Spin conditions in density-matrix bounds: HBeCH₂ with Be–C at 3.3 Å, (3e, 5o)

The model geometry is planar C2v, with these bond lengths in Å: Be–C 1.66; Be–H1 1.34; C–H2, C–H3 1.09. Angles: C–Be–H1 180°, H2–C–Be 125°. From there Be–C is set to 3.3 Å, the pieces moving rigidly. H is the Coulomb Hamiltonian of 3 electrons in the 5 natural orbitals of a ²B₁ CASSCF/cc-pVDZ solution, with 5 inner orbitals (4 a₁, 1 b₂) kept full. This finite model is defined by its integrals in double precision, and its lower bounds say nothing about the continuum.

Orbitals (C2v labels; main atomic weights; outer means beyond the valence shells):
1 (a₁): σ(Be–C); C 2p 44%, Be 2s 25%, C 2s 15%
2 (b₁): C 2pπ
3 (a₁): σ*(Be–C); Be 2s 35%, C 2p 28%, Be 2p 19%
4 (b₁): outer C p
5 (b₂): partly outer

The determinant Φ with occupations |21000⟩ and unpaired spins up lies at −53.9962 hartree. E is H's lowest doublet eigenvalue, in millihartree (mEh) from there, and −E will be called the correlation energy. How much does each way of imposing the spin tighten the lower bound, and can the bounds order the doublet and the quartet of this H?

Energy bounds are rounded outwards (lower ones down, upper ones up). The gaps and percentages that follow come from the printed numbers, and are rounded up where marked ≤.

⟨H⟩ is linear in the one- and two-electron density matrices (the moments), so its minimum under conditions that every state obeys is a lower bound, here certified in interval arithmetic. The minimizing moments are called the optimum. With annihilators a, occupations n = a†a and their total N, ⟨B†B⟩ ≥ 0 for any linear combination B of monomials aa (D), a†a† (Q) or a†a (G). For aaa (T1) or a†aa (T2), the three-electron terms cancel in ⟨B†B + BB†⟩ ≥ 0. T2′ is ⟨B†B + CC†⟩ ≥ 0, where C is of type a†aa and B adds single annihilators to it.

Full CI (12 ²B₁ functions) gives a state Ψ with the leading weights |21000⟩ 0.737, |01200⟩ 0.148, |11100⟩ 0.112, |10110⟩ 0.0021, |01002⟩ 0.00068 and occupations 1.588, 0.998, 0.411, 0.002, 0.001. Ψ proves E ≤ −83.945 and is numerically exact, so a lower bound's gap to that is its own slack. The lowest quartet (⁴B₁, led by |11100⟩ 1.00) is at most −51.345.

With only ⟨X(N − 3)⟩ = 0, for X = 1 or a†a, every spin is admitted. ⟨X(S_z − 1/2)⟩ = 0 admits every S ≥ 1/2. ⟨S²⟩ = 3/4 can also be put on spin-averaged moments. One can also fix ⟨S²⟩ together with any S_z of the doublet. In the top component, S_z = 1/2, which is Ψ's and has 2 ↑ and 1 ↓ electrons, ⟨S₋S₊⟩ = 3/4 − 1/2×3/2 = 0, so ⟨XS₊⟩ = 0 as well.

Lower bounds on E, with gaps over the correlation energy:
imposed | moments | DQG | DQG+T1 | DQG+T1+T2′ | seconds | ⟨S²⟩ at DQG
no spin | 70 | −86.47 (3.0%) | −84.306 (0.43%) | −83.965 (0.024%) | 0.02/0.03/0.09 | 0.67
S², averaged | 70 | −86.30 (2.8%) | −84.283 (0.40%) | −83.964 (0.023%) | 0.02/0.03/0.09 | 0.75
S_z = 1/2 alone | 153 | −83.986 (0.049%) | −83.959 (0.017%) | −83.946 (≤ 0.0012%) | 0.05/0.07/0.2 | 0.75
S², S_z = 1/2, S₊ | 153 | −83.979 (0.041%) | −83.955 (0.012%) | −83.946 (≤ 0.0012%) | 0.04/0.08/0.2 | 0.75

The top component closes 99% of the averaged DQG gap.

Even in the top component, the DQG optimum violates T1, for example on orbitals 1 [σ(Be–C)], 2 [C 2pπ], 3 [σ*(Be–C)] and 4 [outer C p]. Take B₁ = a₄↑a₃↓a₃↑, B₂ = a₄↑a₁↓a₁↑, B₃ = a₃↑a₂↑a₁↓ and B₄ = a₃↓a₂↑a₁↑ (braces are anticommutators).
rounded mean of | Ψ | DQG
{B₁†, B₁} = n₃↑n₃↓n₄↑ + (1−n₃↑)(1−n₃↓)(1−n₄↑) = 1 − n₃↑ − n₃↓ − n₄↑ + n₃↑n₃↓ + n₃↑n₄↑ + n₃↓n₄↑ | 0.737300 | 0.737614
{B₂†, B₂} = n₁↑n₁↓n₄↑ + (1−n₁↑)(1−n₁↓)(1−n₄↑) | 0.148953 | 0.148765
{B₃†, B₃} = n₁↓n₂↑n₃↑ + (1−n₁↓)(1−n₂↑)(1−n₃↑) | 0.019772 | 0.019803
{B₄†, B₄} = n₁↑n₂↑n₃↓ + (1−n₁↑)(1−n₂↑)(1−n₃↓) | 0.019642 | 0.019708
{B₁†, B₂} = [n₄↑ + (1−n₄↑)]a†₃↑a†₃↓a₁↓a₁↑ = a†₃↑a†₃↓a₁↓a₁↑ | −0.330327 | −0.330232
{B₁†, B₃} = [n₃↑ + (1−n₃↑)]a†₃↓a†₄↑a₂↑a₁↓ = a†₃↓a†₄↑a₂↑a₁↓ | 0.032496 | 0.032980
{B₁†, B₄} = −[n₃↓ + (1−n₃↓)]a†₃↑a†₄↑a₂↑a₁↑ = −a†₃↑a†₄↑a₂↑a₁↑ | −0.020840 | −0.021731
{B₂†, B₃} = −[n₁↓ + (1−n₁↓)]a†₁↑a†₄↑a₃↑a₂↑ = −a†₁↑a†₄↑a₃↑a₂↑ | −0.012954 | −0.012987
{B₂†, B₄} = [n₁↑ + (1−n₁↑)]a†₁↓a†₄↑a₃↓a₂↑ = a†₁↓a†₄↑a₃↓a₂↑ | 0.010995 | 0.011121
{B₃†, B₄} = [n₂↑ + (1−n₂↑)]a†₁↓a†₃↑a₃↓a₁↑ = a†₁↓a†₃↑a₃↓a₁↑ | 0.017772 | 0.017702
For B = 3B₁ + 5B₂ − 10B₃ + 9B₄, the last column gives ⟨B†B + BB†⟩ = 9×0.737614 + 25×0.148765 + 100×0.019803 + 81×0.019708 − 30×0.330232 − 60×0.032980 − 54×0.021731 + 100×0.012987 + 90×0.011121 − 180×0.017702 = −0.011705, against 0.028787 in Ψ. Alone, this 4×4 block gives E ≥ −83.969, closing 29% of the gap.

There too, the DQG optimum violates T2, for example on orbitals 2 [C 2pπ] and 5 [partly outer]. For B = a†₅↓a₅↑a₂↑, {B†, B} = n₂↑n₅↑(1−n₅↓) + (1−n₂↑)(1−n₅↑)n₅↓ = n₅↓ + n₂↑n₅↑ − n₂↑n₅↓ − n₅↑n₅↓ has the rounded mean 0.00000 in Ψ, but −0.00008 in that optimum. Alone, this inequality gives E ≥ −83.971, closing 24% of the gap.

With averaged moments, the DQG optimum violates T1, for example on orbitals 1 [σ(Be–C)], 2 [C 2pπ] and 3 [σ*(Be–C)]. Take B₁ = a₃↓a₃↑a₂↑ and B₂ = a₃↑a₂↓a₁↑.
rounded mean of | averaged Ψ | DQG
{B₁†, B₁} = n₂↑n₃↑n₃↓ + (1−n₂↑)(1−n₃↑)(1−n₃↓) = 1 − n₂↑ − n₃↑ − n₃↓ + n₂↑n₃↑ + n₂↑n₃↓ + n₃↑n₃↓ | 0.443 | 0.487
{B₂†, B₂} = n₁↑n₂↓n₃↑ + (1−n₁↑)(1−n₂↓)(1−n₃↑) | 0.075 | 0.018
{B₁†, B₂} = −[n₃↑ + (1−n₃↑)]a†₂↑a†₃↓a₂↓a₁↑ = −a†₂↑a†₃↓a₂↓a₁↑ | 0.170 | 0.141
In the last column the cross term's size exceeds the Cauchy–Schwarz limit √(0.487×0.018) = 0.094. For B = B₁ − 3B₂, ⟨B†B + BB†⟩ = 0.487 + 9×0.018 − 6×0.141 = −0.197, against 0.098 in the averaged Ψ.

The quartet is bounded with averaged moments and ⟨S²⟩ = 15/4. With the top component's bounds and the two trial energies, that encloses its height above the doublet.
conditions | quartet ≥ | at least | at most
DQG | −51.346 | −51.346 − (−83.945) = 32.599 | −51.345 − (−83.979) = 32.634
DQG+T1 | −51.346 | −51.346 − (−83.945) = 32.599 | −51.345 − (−83.955) = 32.610
DQG+T1+T2′ | −51.346 | −51.346 − (−83.945) = 32.599 | −51.345 − (−83.946) = 32.601
DQG proves that the doublet is the lower of the two in these orbitals, and the last rung pins the splitting to a width of 0.002, or 0.0061% of the trial energies' difference.